Magnetization curves of an Ising model on the sodalite net, with J₁, J₂ and J₄

The infinite sodalite net has sites (2,1,0), (1,2,0), (2,0,1), (0,2,1), (1,0,2), (0,1,2), repeated with periods (2,2,2), (2,−2,2) and (−2,2,2), with metric R² = x² + y² + z². Each site has a spin σ = ±1, and H = Σ J σᵢσⱼ, counting each pair once, with couplings labelled by symmetry class.

class | R² | example | pairs per site
1 | 2 | (2,1,0) to (1,2,0) | 2
2 | 4 | (2,−1,0) to (2,1,0) | 1
4 | 8 | (2,1,0) to (0,1,2) | 2

Bound the least energy per site E₀ at each magnetization M from 0 to 1, for (J₁, J₂, J₄) = (20, 14, 3), (5, 1, −1) and (5, 3, −2).

With spatial averages M = ⟨σ⟩ and C = ⟨σᵢσⱼ⟩, the energy per site is E = 2J₁C₁ + J₂C₂ + 2J₄C₄. An inequality that holds in every state of a small cluster can be averaged over all the cluster's symmetry images. That makes it a linear constraint on these moments in any configuration, periodic or not. Below, a, b, c, … are the values on a cluster's sites, in order, and brackets give the classes of their pairs. Coexisting domains of two structures attain the chord between their points (M, E). Kanamori's method proves a chord to be E₀ by writing E minus the chord as a sum of nonnegative terms.

For (20, 14, 3), E = 40C₁ + 14C₂ + 6C₄. A search of periodic cells suggests these structures, with moments (M, C₁, C₂, C₄):
I: σ = −1 only at (1,2,0), (3,2,0), (2,0,1), (0,1,2), (0,3,2), (2,0,3), with periods (4,0,0), (0,4,0), (0,0,4) (12-site cell); (0, −1, 1, −1); E = −32
II: σ = −1 only at (3,2,0), (2,0,1), (0,1,2), with periods (4,0,0), (0,4,0), (0,0,4) (12-site cell); (1/2, 0, 0, 0); E = 0
III: σ = +1 everywhere; (1, 1, 1, 1); E = 60

On the pair a (2,1,0), b (0,1,2) [in class 4], L₁ = ⟨(1−a)(1−b)⟩ = 1 − 2M + C₄ ≥ 0.
On (2,1,0), (1,2,0) [in class 1], L₂ = ⟨(1−a)(1−b)⟩ = 1 − 2M + C₁ ≥ 0.
On the square a (2,0,−1), b (2,−1,0), c (2,1,0), d (2,0,1) [ab, ac, bd, cd in class 1; ad, bc in 2], ⟨(a+b+c+d−1)²⟩ = 5 − 8M + 8C₁ + 4C₂ ≥ 1, as the sum is odd, so L₃ = 1 − 2M + 2C₁ + C₂ ≥ 0.
Chord I–II is exact, as E − (64M − 32) = 6L₁ + 12L₂ + 14L₃ ≥ 0.
On (2,−1,0), (2,1,0) [in class 2], L₄ = ⟨(1−a)(1−b)⟩ = 1 − 2M + C₂ ≥ 0.
Chord II–III is exact, as E − (120M − 60) = 6L₁ + 40L₂ + 14L₄ ≥ 0.

So in a field, with energy E − hM, M = 0 for 0 < h < 64, M = 1/2 for 64 < h < 120 and M = 1 for h > 120. A linear program at fixed M also bounds E₀, starting from the range that the one-site moment leaves each term alone (Fréchet's inequalities). The table gives its bound at the M of I and II as larger clusters are admitted, and the worst gap there, relative to the 32 by which I beats a random arrangement with the same M, which has E = 0.

M | 0 | 1/2 | gap
each term alone (Fréchet) | −60 | 0 | 88%
plus L on ≤ 4 sites | −32 | 0 | 0

For (5, 1, −1), E = 10C₁ + C₂ − 2C₄. The candidates are:
I: M = 0, E = −7
IV: σ = −1 only at (0,1,−2), (0,3,−2), (2,0,−1), (−2,1,0), (1,2,0), (3,2,0), (−2,3,0), (2,0,1), (0,1,2), (0,3,2), with periods (0,4,0), (4,0,4), (4,0,−4) (24-site cell); (1/6, −2/3, 2/3, 0); E = −6
V: σ = −1 only where z ≡ 1 mod 2 (6-site cell); (1/3, −1/3, 1, 1); E = −13/3
VI: σ = −1 only where z ≡ 1 mod 4 (12-site cell); (2/3, 1/3, 1/3, 1); E = 5/3
III: M = 1, E = 9

On a (2,0,1), b (0,2,1), c (1,2,0), d (2,1,0) [bc, cd, da in 1; ab in 4], one of a = b, b ≠ c, c ≠ d, d ≠ a must fail. Their failure rates obey (1 − C₄)/2 + 3(1 + C₁)/2 ≥ 1, or L₅ = 2 + 3C₁ − C₄ ≥ 0.
Chord I–IV is exact, as E − (6M − 7) = 2L₂ + L₃ + 2L₅ ≥ 0.
On a (2,0,−1), b (0,2,−1), c (2,−1,0), d (2,1,0), e (−1,2,0), f (1,2,0), g (2,0,1), k (0,2,1), l (0,−1,2), m (−1,0,2), o (1,0,2), p (0,1,2), add these lines, whose means follow the arrows:
  −2(a + b + c + d + e + f + g + k + l + m + o + p) → −24M
  3(df + dg + fk + go + kp + op) + 2(ad + bf + cg + ek + lo + mp) + ac + be + lm → 33C₁
  ag + bk + cd + ef + lp + mo → 6C₂
  −3(dp + fo + gk) → −9C₄
  af + bd + co + ep + gl + km − (dk + do + fg + fp + gp + ko) → 0, in a further class 3, with R² = 6
  ae + al + bc + bm + cm + el − (ap + bo + ck + dm + eg + fl) → 0, in a further class 7, with R² = 14
Over 2¹² states the least sum is −22, so L₆ = 22 − 24M + 33C₁ + 6C₂ − 9C₄ ≥ 0.
Chord IV–V is exact, as E − (10M − 23/3) = 3L₂ + (1/2)L₅ + (1/6)L₆ ≥ 0.
On a (2,0,−1), b (2,−1,0), c (2,1,0), d (1,2,0), e (3,2,0), f (2,0,1), g (1,0,2), add:
  −3(b + d + e + f) − 4(a + c) → −20M
  6cd + 2ac + ab + bf + ce + cf + fg → 13C₁
  af + bc + de → 3C₂
  −6dg → −6C₄
  2ad + ae + bg + ef − 5cg → 0, in class 3
  be − ag → 0, in a further class 5, with R² = 10
Over 2⁷ states the least sum is −14, so L₇ = 14 − 20M + 13C₁ + 3C₂ − 6C₄ ≥ 0.
Chord V–VI is exact, as E − (18M − 31/3) = (17/3)L₂ + (1/3)L₇ ≥ 0.
Chord VI–III is exact, as E − (22M − 13) = 10L₂ + L₄ + 2(1 − C₄) ≥ 0.
So M = 0 for 0 < h < 6, M = 1/6 for 6 < h < 10, M = 1/3 for 10 < h < 18, M = 2/3 for 18 < h < 22 and M = 1 for h > 22. At M = 0 the linear program's bound, with Fréchet's inequalities always kept, drops from −7 to −23/3 without L₃ and −71/9 without L₅. No other single L matters there.

For (5, 3, −2), E = 10C₁ + 3C₂ − 4C₄. The candidates are:
VII: σ = −1 only where x + y − z ≡ 1 mod 4 (12-site cell); (0, 0, −1, 1); E = −7
VIII: σ = −1 only at (2,1,0), (1,2,0), (1,0,2), (0,1,2), with periods (4,0,0), (0,4,0), (0,0,4) (12-site cell); (1/3, 0, −1/3, 1); E = −5
VI: M = 2/3, E = 1/3
III: M = 1, E = 9

On a (2,0,−1), b (2,−1,0), c (2,1,0), d (1,2,0), e (3,2,0), f (2,0,1), g (0,2,1), k (1,0,2), l (3,0,2), add:
  −2(a + b + c + d + f + l) → −12M
  5fl + 3(bf + dg + fk) + 2(ab + ac + cd + ce + cf) → 24C₁
  2(af + bc + kl) → 6C₂
  −3(dk + fg) − 6el → −12C₄
  2(ad + bl) + bk − (df + ef) − 3gk → 0, in class 3
  2al + bd − 3eg → 0, in class 5
  gl − bg → 0, in class 7
Over 2⁹ states the least sum is −18, so L₈ = 3 − 2M + 4C₁ + C₂ − 2C₄ ≥ 0.
Chord VII–VIII is exact, as E − (6M − 7) = L₃ + 2L₈ ≥ 0.
On a cluster of 18 sites, optimized weights (not listed), checked on all 2¹⁸ states, give L₉ = 35 − 54M + 36C₁ + 9C₂ − 14C₄ ≥ 0.
Chord VIII–VI is exact, as E − (16M − 31/3) = (1/2)L₄ + (5/18)L₉ + (1/9)(1 − C₄) ≥ 0.
Chord VI–III is exact, as E − (26M − 17) = 10L₂ + 3L₄ + 4(1 − C₄) ≥ 0.
So M = 0 for 0 < h < 6, M = 1/3 for 6 < h < 16, M = 2/3 for 16 < h < 26 and M = 1 for h > 26. At M = 0 the linear program's bound drops from −7 to −119/15 without L₃ and −25/3 without L₈. No other single L matters there.

The searches whose results were kept took 0.9 s.